Two qubits with ZZ coupling, and one mode with tilted coupling

With Pauli matrices X, Y, Z and an untruncated oscillator a, in units of a's quantum,
H = 1.5(Z₁ + Z₂) − 0.5Z₁Z₂ + a†a + (0.4X₂ + 0.2Z₂)(a + a†).
Bound the ground energy E from below, by sums of squares and by constraints on the ground state's moments.

Bounds are rounded outwards (lower ones down, upper ones up). Gaps and percentages come from the printed numbers, unless stated otherwise.

H is real and commutes with Z₁. A Ritz state with up to 6 quanta gives E ≤ −3.57648032, which is S ≈ 0.0765 below the uncoupled level at −3.500. Dropping the square A†A with A = 0.4X₂ + 0.2Z₂ + a leaves −0.2 + 1.5(Z₁ + Z₂) − 0.5Z₁Z₂, so E ≥ −3.7000, a gap of 1.6 S.

Any other squares A†A may be dropped too, if what remains acts on the qubits alone. Letting A combine a, a† and qubit operators of the same symmetry gives −3.5777, closing 99% of that gap. Further terms in A, the best pair first, with the runners-up in brackets:
X₂a and X₂a†: −3.576495, 99.99% closed (in their place, the pair with Z₁X₂a would reach about −3.576495 and that with Z₂a −3.577242).

Pruned and rounded, such a certificate is H = R + Σ Qᵢⱼvᵢ†vⱼ, with Q positive semidefinite and given by its lower triangle:
v = (X₂, iY₂, Z₂, Z₁X₂, iZ₁Y₂, a, a†),
Q = [0.67; −0.348, 0.568; 0.05, 0, 0.045; 0.084, 0.17, 0.031, 0.523; 0.207, 0.057, 0, −0.276, 0.533; 0.32, −0.079, 0.205, 0.073, 0.074, 0.975; 0.08, −0.079, −0.005, −0.073, 0.074, 0, 0.025].
Expanding reproduces H's terms with oscillators, here up to adjoints:
X₂a: 0.32 + 0.08 = 0.4
Z₂a: 0.205 − 0.005 = 0.2
a†a: 0.975 + 0.025 = 1
iY₂a: 0.079 − 0.079 = 0
Z₁X₂a: 0.073 − 0.073 = 0
iZ₁Y₂a: −0.074 + 0.074 = 0
What remains is R = −2.364 + 1.218Z₁ + 0.252Z₂ + 0.254Z₁Z₂, whose lowest eigenvalue gives E ≥ −3.584. This short version closes 94% of the first gap.

Allowing every A that is linear in the oscillator is the same as minimizing ⟨H⟩ over moments of degree 2 with all ⟨A†A⟩ ≥ 0, and gives −3.5764896. An eigenstate also has ⟨[H, O]⟩ = 0, which that optimum violates. Of the most violated cases, these four gain most, with shares from unrounded bounds:
[H, Z₂a] = −0.2 − 0.4iY₂ − Z₂a − 0.8i(Y₂a² + Y₂a†a) has the mean 2.7e-4. Imposed alone, it closes under 1% of what is left.
[H, Z₁Z₂a] = −0.2Z₁ − 0.4iZ₁Y₂ − Z₁Z₂a − 0.8i(Z₁Y₂a² + Z₁Y₂a†a) has the mean −2.7e-4. Imposed alone, it closes under 1% of what is left.
[H, iY₂a] = 0.2X₂ − 0.4Z₂ + 3X₂a − iY₂a − Z₁X₂a + 0.4(X₂a² + X₂a†a) − 0.8(Z₂a² + Z₂a†a) has the mean 2.7e-4. Imposed alone, it closes under 1% of what is left.
[H, iZ₁Y₂a] = 0.2Z₁X₂ − 0.4Z₁Z₂ − X₂a + 3Z₁X₂a − iZ₁Y₂a + 0.4(Z₁X₂a² + Z₁X₂a†a) − 0.8(Z₁Z₂a² + Z₁Z₂a†a) has the mean −2.7e-4. Imposed alone, it closes under 1% of what is left.
A ground state has ⟨O†[H, O]⟩ ≥ 0 as well, since O cannot lower its energy. One case limits the fourth moment:
O = a²: ⟨0.8X₂a†²a + 0.4Z₂a†²a + 2a†²a²⟩ ≤ 0.

In the table O runs over the products whose commutator fits the degree, and ⟨Oᵢ†[H, Oⱼ]⟩ is a positive matrix. A row keeps the bound from a subset of its constraints if that came out higher.
constraints | moments | lower bound | gap/S | time
degree 2: squares | 27 | −3.5764896 | 1.2e-4 | 10 ms
and [H, O] | 27 | −3.5764849 | 6.0e-5 | 10 ms
and O†[H, O] | 27 | −3.5764849* | 6.0e-5 | 30 ms
degree 4: squares alone | 65 | −3.5764896 | 1.2e-4 | 40 ms
and O†[H, O] for O = a² | 65 | −3.57648049 | 2.2e-6 | 30 ms
and [H, O] | 65 | −3.57648042 | 1.3e-6 | 30 ms
and O†[H, O] | 65 | −3.57648034* | 2.6e-7 | 60 ms
*Proved, but the solver was too inaccurate to tell whether these constraints give more.
Squares of degree 4 alone gain nothing, as their quartic terms cannot cancel. The solver's residuals are bounded with the ground state's ‖aᵏψ‖ ≤ 0.6ᵏ, which follows from taking those powers for O. Maximizing ⟨H⟩ under the last row's constraints gives E ≤ −3.5764803 with no trial state.

With ⟨H⟩ held below the Ritz bound, the sixth row encloses these moments of the equal mixture of ground states:
moment | first row's optimum (uncertified) | proved
⟨Z₁⟩ | −1.000 | [−1.0000, −0.9999]
⟨Z₂⟩ | −0.986 | [−0.9858, −0.9857]
⟨Z₁Z₂⟩ | 0.986 | [0.9857, 0.9858]
⟨X₂a⟩ | −0.094 | [−0.0943, −0.0942]
⟨Z₂a⟩ | −0.218 | [−0.2177, −0.2176]
⟨a²⟩ | 0.081 | [0.0812, 0.0813]
⟨a†a⟩ | 0.057 | [0.0573, 0.0574]